Ground-state energy in 7 dimensions of jellium with the Riesz repulsion 1/r⁵

Identical classical particles lie in 7 dimensions at mean density 1, with the pair energy v(r) = 1/r⁵. A uniform neutralizing background removes the k = 0 Fourier component. Bound e₀, the infimum of the energy per particle e over all periodic configurations, with any cell and any number of particles in it.

Bounds are rounded outwards (lower ones down, upper ones up). Gaps come from the printed bounds, and shares of the slack are rounded so that they add up.

The potential is a mixture of Gaussians, v = ∫ exp(−τr²) dμ with dμ = τ^(3/2) dτ/Γ(5/2). Each is positive and has a positive transform, so it contributes at least the larger of 0 and [(π/τ)^(7/2) − 1]/2, before the background is subtracted. So split v at τ = π into the narrow part s = Γ(5/2, πr²)/(Γ(5/2) r⁵) and the wide part w, with ŵ(k) = ∫₀^π (π/τ)^(7/2) exp(−π²k²/τ) dμ. Poisson summation gives
e = b + ½ Σ n s(r) + ½ Σ m ŵ(k),
where n is the mean number of partners at distance r, m ≥ 0 is the Bragg intensity at |k| > 0 (1 for each reciprocal vector of a lattice), and transforms use exp(−2πik·x). Both sums are nonnegative, as in Onsager's argument, so e₀ ≥ b = [−ŝ(0) − w(0)]/2 ≈ (−13.159473 − 5.263789)/2, which rounds down to −9.21164. Here v obeys Newton's theorem, so charges can be smeared over balls of unit volume instead. Their radius is a = 0.80105, and Lieb and Narnhofer's bound is −(49/18)/a⁵ ≥ −8.254.

The lowest six of 8 crystals, with both sums taken over all shells and their tails bounded:
crystal | first two r (n) | ½ Σ n s | first two k (m) | ½ Σ m ŵ | e, at most
D₇⁺ | 1.323 (64), 1.414 (84) | 0.6163 | 1.323 (64), 1.414 (84) | 0.4810 | −8.1143
E₇ | 1.346 (126), 1.903 (756) | 0.6379 | 1.287 (56), 1.486 (126) | 0.5076 | −8.0661
E₇* | 1.287 (56), 1.486 (126) | 0.65691 | 1.346 (126), 1.903 (756) | 0.49695 | −8.0577
D₇ | 1.281 (84), 1.811 (574) | 0.82971 | 1.104 (14), 1.461 (128) | 0.71274 | −7.6691
D₇* | 1.104 (14), 1.461 (128) | 0.9858 | 1.281 (84), 1.811 (574) | 0.6315 | −7.5943
A₇ | 1.219 (56), 1.724 (420) | 1.0332 | 1.085 (16), 1.421 (56) | 0.8614 | −7.3170

The sums can't both be small. For any radial Schwartz function g, Σ n g(r) − Σ m ĝ(k) = ĝ(0) − g(0), so g ≤ s and ĝ ≥ −ŵ give Cohn and Kumar's bound e₀ ≥ b + [ĝ(0) − g(0)]/2. One shell, the same in r and k, satisfies this identity for every cubic in x = πr² times e⁻ˣ if 8x² − 66x + 99 = 0 and n = m = eˣ/((4/7)x − 1). The larger root is x = 6.279, so r = 1.4138 and n = 206.1. A cubic can thus gain at most (206.1/2)(0.004938 + 0.003929), which rounds up to 0.914. With x = πr² and y = πk², the transform takes x, x², x³ times e⁻ˣ to 3.5 − y, 15.75 − 9y + y², 86.625 − 74.25y + 16.5y² − y³ times e⁻ʸ. So
g = (−0.519 + 0.144x + 0.271x² − 0.0342x³) e⁻ˣ has
ĝ = (1.290675 − 0.04365y − 0.2933y² + 0.0342y³) e⁻ʸ.
Interval arithmetic proves both inequalities for this pair, which gains 0.9048375: e₀ ≥ −8.31.

Optimized polynomials, verified in the same way. Gaps are relative to the correlation energy, 8.114, by which the upper bound undercuts the 0 of uncorrelated particles. The shells (uncertified) are the first with a weight over 0.001 in the relaxed optimum, the cheapest n, m ≥ 0 that obey Poisson's formula to that degree. No configuration need have them.
degree | r (n) | k (m) | lower bound | gap | seconds
3 | 1.414 (206) | 1.414 (206) | −8.298 | 2.3% | 0.06
7 | 1.374 (154), 2.037 (1574) | 1.374 (154), 2.037 (1574) | −8.1761 | 0.76% | 0.08
11 | 1.368 (147), 1.988 (1161) | 1.368 (147), 1.988 (1161) | −8.1575 | 0.53% | 0.1
19 | 1.366 (145), 1.972 (1041) | 1.366 (145), 1.972 (1041) | −8.1524 | 0.47% | 0.1
31 | 1.366 (145), 1.971 (1031) | 1.366 (145), 1.971 (1031) | −8.1521 | 0.47% | 0.2
So −8.1521 ≤ e₀ ≤ −8.1143.

On the D₇⁺ crystal, the slack n (s − g)/2 or m (ŵ + ĝ)/2 of the last g is shared as 28.1% at r = 1.323, 22.1% at r = 1.414, 1.5% at r = 1.936, 24.7% at k = 1.323, 19.9% at k = 1.414, 1.5% at k = 1.936 and 2.2% farther out.

With the g of degree 31, Σ n (s − g) is at most twice the gap of 0.0378 in any configuration at least as good as the best crystal here. For r ≤ 1.1, s − g ≥ 0.055, so a particle averages at most 1.4 partners there, where an ideal gas has 9.2.